Frustrating spins 1/2 on a triangulated polyhedron with 10 vertices

All 10 sites have spin s = 1/2. H = Σ J Sᵢ·Sⱼ over 24 bonds:
J = 2 on 1–2, 2–3, 2–9
J = 1 on 1–4, 1–10, 3–4, 3–8, 4–5, 4–6, 5–8, 6–10, 7–8, 7–10, 8–9, 9–10
J = x on 2–4, 2–8, 2–10, 4–8, 4–10, 5–6, 5–7, 6–7, 8–10
As x rises from 0, bound the first point x* at which the ground state's total spin changes.

Bounds are rounded outwards (lower ones down, upper ones up), and the intercepts and slopes of the states' lines are rounded up. Percentages come from the printed bounds.

Write H = A + xB. For x ≤ 0, Lieb–Mattis applies to the sublattices {1,3,5,6,7,9} and {2,4,8,10}, of spins 6×1/2 = 3 and 4×1/2 = 2, so S = 1. Let E be the lowest energy with S = 1, and F that of the other 5 sectors. Certified diagonalization (<0.1 s) gives, at x = 0:
S | multiplets | energy ≥ | slope ⟨B⟩ ≤
0 | 42 | −5.816 | 0.446
1 | 90 | −6.729 | 1.880
2 | 75 | −5.203 | 1.915
3 | 35 | −2.926 | 1.998
4 | 9 | 0.018 | 1.775
The one sector left out has energy ≥ 4.499.

Split B into solvable pieces, with S(…) summing spins:
  0.5 S(2,4,8,10)² ≥ 0
  0.5 S(5,6,7)² ≥ 0.5×(1/2)×(3/2) = 0.375
Subtract the squares' s(s+1) terms, 3.5×0.75 = 2.625. So B ≥ 0.375 − 2.625 = −2.25. By Weyl, F ≥ −5.816 − 2.25x while E's state at x = 0 gives E ≤ −6.728 + 1.88x, so x* ≥ 0.912/4.13 ≥ 0.220.

E and F are concave, so they lie above their chords and below their states' lines ⟨A⟩ + x⟨B⟩. The spin holds while one of E's lines is under F's chords, and has changed once one of F's lines is under E's chords.
x = 2: E ≥ −7.223 with line −4.143 − 1.539x, and F ≥ −6.755 (S = 0) with line −3.939 − 1.407x.
  −6.728 + 1.88x minus F's chord is −0.912 at 0 and 3.787 at 2, so x* ≥ 2×0.912/4.699 ≥ 0.38.
x = 1: E ≥ −5.742 with line −4.31 − 1.43x, and F ≥ −5.72 (S = 0) with line −5.249 − 0.47x.
  −6.728 + 1.88x minus F's chord is −0.912 at 0 and 0.872 at 1, so x* ≥ 1×0.912/1.784 ≥ 0.51.
x = 0.5: E ≥ −5.88 with line −6.592 + 1.427x, and F ≥ −5.655 (S = 0) with line −5.731 + 0.155x.
  −6.592 + 1.427x minus F's chord is −0.2235 at 0.5 and 0.555 at 1, so x* ≥ 0.5 + 0.5×0.2235/0.7785 ≥ 0.64.
x = 0.8: E ≥ −5.547 with line −6.11 + 0.706x, and F ≥ −5.655 (S = 0) with line −5.508 − 0.182x.
  −6.592 + 1.427x minus F's chord is −0.2235 at 0.5 and 0.2046 at 0.8, so x* ≥ 0.5 + 0.3×0.2235/0.4281 ≥ 0.656.
  −5.508 − 0.182x minus E's chord is 0.281 at 0.5 and −0.1066 at 0.8, so x* ≤ 0.5 + 0.3×0.281/0.3876 ≤ 0.718.
x = 0.7: E ≥ −5.6326 with line −6.3343 + 1.0026x, and F ≥ −5.6431 (S = 0) with line −5.6052 − 0.054x.
  −6.3343 + 1.0026x minus F's chord is −0.178 at 0.5 and 0.01062 at 0.7, so x* ≥ 0.5 + 0.2×0.178/0.18862 ≥ 0.6887.
  −5.6052 − 0.054x minus E's chord is 0.2478 at 0.5 and −0.0104 at 0.7, so x* ≤ 0.5 + 0.2×0.2478/0.2582 ≤ 0.6920.
x = 0.69: E ≥ −5.6427 with line −6.3527 + 1.0292x, and F ≥ −5.6427 (S = 0) with line −5.6136 − 0.042x.
  −6.3527 + 1.0292x minus F's chord is −0.1831 at 0.5 and 0.000148 at 0.69, so x* ≥ 0.5 + 0.19×0.1831/0.183248 ≥ 0.6898.
  −5.6136 − 0.042x minus E's chord is 0.00012 at 0.69 and −0.0104 at 0.7, so x* ≤ 0.69 + 0.01×0.00012/0.01052 ≤ 0.6902.

So 0.6898 ≤ x* ≤ 0.6902. The width is 0.058% of the lower end, and Weyl's bound reached 32% of that end. To first order in x, S = 0 would cross at (−5.816 + 6.729)/(1.88 − 0.446) ≈ 0.637. Classical spins start to cant near 0.483. Further diagonalization finds a ground state with S = 0 at x = 0.692; S = 1 at x = 1, 1.5, 2, 3, 5 and 10.